Whole electrons as constraints: SiCl⁺ as its bond stretches, (10e, 8o)

The bond length is set to r = 1.97, 2.9, 3.3 and 3.9 Å. At each point H is the Coulomb Hamiltonian of 10 electrons in the 8 active orbitals of a ¹A₁ CASSCF/cc-pVDZ solution, with 10 inner orbitals (6 a₁, 2 b₁, 2 b₂) kept full. This finite model is defined by its integrals in double precision, and its lower bounds say nothing about the continuum.

The active orbitals are rotated to diagonalize their Löwdin population on one side of the bond, A (Si), assigned to A if that exceeds ½, and made natural within each side. At 3.9 Å, A has orbitals 1, 2, 3 and 4 of these (C2v labels):
1 (a₁): Si 3sσ
2 (b₂): Si 3pπ
3 (a₁): Si 3pσ
4 (b₁): Si 3pπ
5 (a₁): Cl 3sσ
6 (b₁): Cl 3pπ
7 (a₁): Cl 3pσ
8 (b₂): Cl 3pπ

E(r) is H's lowest singlet eigenvalue, in millihartree (mEh) from −748.223 hartree, and the stretching energy is E(3.9 Å) − E(1.97 Å). Do the density-matrix lower bounds share out fractions of an electron, and what does it buy to forbid that?

Energy bounds are rounded outwards (lower ones down, upper ones up). The gaps and percentages that follow come from the printed numbers.

⟨H⟩ is linear in the one- and two-electron density matrices (the moments), so its minimum under conditions that every state obeys is a lower bound, here certified in interval arithmetic. The minimizing moments are called the optimum. With annihilators a, occupations n = a†a and their total N, ⟨B†B⟩ ≥ 0 for any linear combination B of monomials aa (D), a†a† (Q) or a†a (G). For aaa (T1) or a†aa (T2), the three-electron terms cancel in ⟨B†B + BB†⟩ ≥ 0. The moments are spin-invariant, and obey the sum rules ⟨X(N − 10)⟩ = ⟨XS_z⟩ = 0 for X = 1 or a†a.

A count K, meaning a sum of occupations with integer coefficients, has integer eigenvalues, so ⟨(K − j)(K − j − 1)⟩ ≥ 0 for every whole j. This cut is linear in the moments. It says that if ⟨K⟩ has the fractional part f, then K's variance is at least f(1 − f), where G only asks for 0.

Full CI gives a numerically exact trial state Ψ, and a stretching energy of 157.66 mEh. Each lower bound below is followed by its gap to the trial energy, as a share of that. N_A counts the active electrons on A, and is listed by its mean and variance (rounded and uncertified). A ! marks a variance that no state could have.
r | E ≤ | N_A in Ψ | E ≥ by DQG | its N_A | E ≥ by DQG+T1+T2 | its N_A
1.97 Å | −0.055 | 3.943, 0.845 | −4.87 (3.1%) | 3.948, 0.839 | −0.188 (0.084%) | 3.943, 0.843
2.9 Å | 110.563 | 2.994, 0.276 | 102.26 (5.3%) | 3.033, 0.268 | 109.930 (0.40%) | 3.007, 0.275
3.3 Å | 143.408 | 3.013, 0.136 | 135.74 (4.9%) | 3.067, 0.134 | 142.934 (0.30%) | 3.031, 0.137
3.9 Å | 157.605 | 3.011, 0.012 | 151.52 (3.9%) | 3.018, 0.013 ! | 157.585 (0.013%) | 3.011, 0.012
So at 3.9 Å, DQG shares the charge between the sides as no state or mixture of states could.

At 3.9 Å, Ψ has the leading weights |21002221⟩ 0.948, |01022221⟩ 0.018, |01202221⟩ 0.014, |21102211⟩ 0.010 (digits are occupations), and the mean occupations 1.93, 1.00, 0.05, 0.04, 2.00, 2.00, 1.99, 1.00. The DQG optimum has 1.91, 0.98, 0.07, 0.05, 2.00, 1.98, 1.98, 1.03. A search over coefficients 0 and ±1 now adds, at first one at a time, cuts that are violated by over 0.001 (n with no arrow counts both spins). Each line describes the optimum under the cuts above it, only the first few are shown, and a sum marked ≈ was taken before rounding. From DQG, each line's cut is the best of up to six tried, except an opening one for N_A.

From DQG, where E ≥ 151.52:
K = N_A = n₁ + n₂ + n₃ + n₄ has the mean 3.0176 and the variance 0.0132, below 0.0176×0.9824 = 0.0173 (in Ψ, 3.0109 and 0.0117). Imposing ⟨(K − 3)(K − 4)⟩ ≥ 0 gives E ≥ 151.54, with 0.3% of the gap closed.
K = n₁↑ + n₂↓ + n₃↓ + n₄↑ + n₅↑ + n₇↓ has the mean 3.496 and the variance 0.237, below 0.496×0.504 = 0.250 (in Ψ, 3.500 and 0.253). Imposing ⟨(K − 3)(K − 4)⟩ ≥ 0 gives E ≥ 151.67, with 2.5% of the gap closed so far.
K = n₁↑ + n₈↑ − n₁↓ has the mean 0.5111 and the variance 0.2439, below 0.5111×0.4889 = 0.2499 (in Ψ, 0.5004 and 0.2525). Imposing ⟨K(K − 1)⟩ ≥ 0 gives E ≥ 151.76, with 3.9% of the gap closed so far.
K = n₁↑ + n₃↓ − n₁↓ − n₆↓ has the mean −0.9589 and the variance 0.0354, below 0.0411×0.9589 = 0.0394 (in Ψ, −0.9763 and 0.0281). Imposing ⟨K(K + 1)⟩ ≥ 0 gives E ≥ 151.79, with 4.4% of the gap closed so far.
K = n₁↑ + n₃↓ − n₁↓ has the mean 0.0351 and the variance 0.0304, below 0.0351×0.9649 = 0.0339 (in Ψ, 0.0235 and 0.0279). Imposing ⟨K(K − 1)⟩ ≥ 0 gives E ≥ 152.04, with 8.5% of the gap closed so far.

At 2.9 Å, the orbitals are 1 [Si 3sσ, a₁], 2 [Si 3pσ, a₁], 3 [Si 3pπ, b₂], 4 [Si 3pπ, b₁], 5 [Cl 3sσ, a₁], 6 [Cl 3pπ, b₁], 7 [Cl 3pπ, b₂] and 8 [Cl 3pσ, a₁], with the first 4 on A. Ψ has the leading weights |21002221⟩ 0.434, |20102212⟩ 0.135, |20012122⟩ 0.135, |20002222⟩ 0.133, and the mean occupations 1.94, 0.62, 0.22, 0.22, 1.99, 1.81, 1.81, 1.40. The DQG optimum has 1.91, 0.60, 0.26, 0.26, 2.00, 1.78, 1.78, 1.42.

From DQG, where E ≥ 102.26:
K = n₁↑ + n₆↑ + n₇↑ − n₁↓ has the mean 1.7762 and the variance 0.1655, below 0.7762×0.2238 = 0.1737 (in Ψ, 1.8079 and 0.1620). Imposing ⟨(K − 1)(K − 2)⟩ ≥ 0 gives E ≥ 102.42, with 1.9% of the gap closed.
K = n₁↑ + n₂↑ + n₅↑ + n₈↑ has the mean 2.9669 and the variance 0.0258, below 0.9669×0.0331 = 0.0320 (in Ψ, 2.9733 and 0.0272). Imposing ⟨(K − 2)(K − 3)⟩ ≥ 0 gives E ≥ 102.46, with 2.4% of the gap closed so far.
K = n₁↑ + n₈↑ − n₁↓ has the mean 0.7091 and the variance 0.2040, below 0.7091×0.2909 = 0.2063 (in Ψ, 0.6979 and 0.2132). Imposing ⟨K(K − 1)⟩ ≥ 0 gives E ≥ 102.48, with 2.6% of the gap closed so far.

The lower bounds after up to 11 such cuts each, with the share of each gap that the cut for N_A alone closes, and that all of them close (– if the search found none violated by over 0.001 at the start, or there was no gap):
r | DQG and cuts | N_A alone | all cuts | DQG+T1+T2 and cuts | N_A alone | all cuts
1.97 Å | −4.87 (3.1%) | – | – | −0.188 (0.084%) | – | –
2.9 Å | 102.53 (5.1%) | – | 3.3% | 109.930 (0.40%) | – | –
3.3 Å | 136.82 (4.2%) | – | 14% | 142.934 (0.30%) | – | –
3.9 Å | 152.08 (3.5%) | 0.3% (E ≥ 151.54) | 9.2% | 157.585 (0.013%) | – | –

At 3.9 Å, DQG with cuts (5.2 s, the whole search included) is still looser than DQG+T1+T2 without (2.4 s). In this orbital space the stretching energy is at least 151.52 − (−0.055) = 151.575 mEh by DQG, and at least 157.585 − (−0.055) = 157.64 by DQG+T1+T2.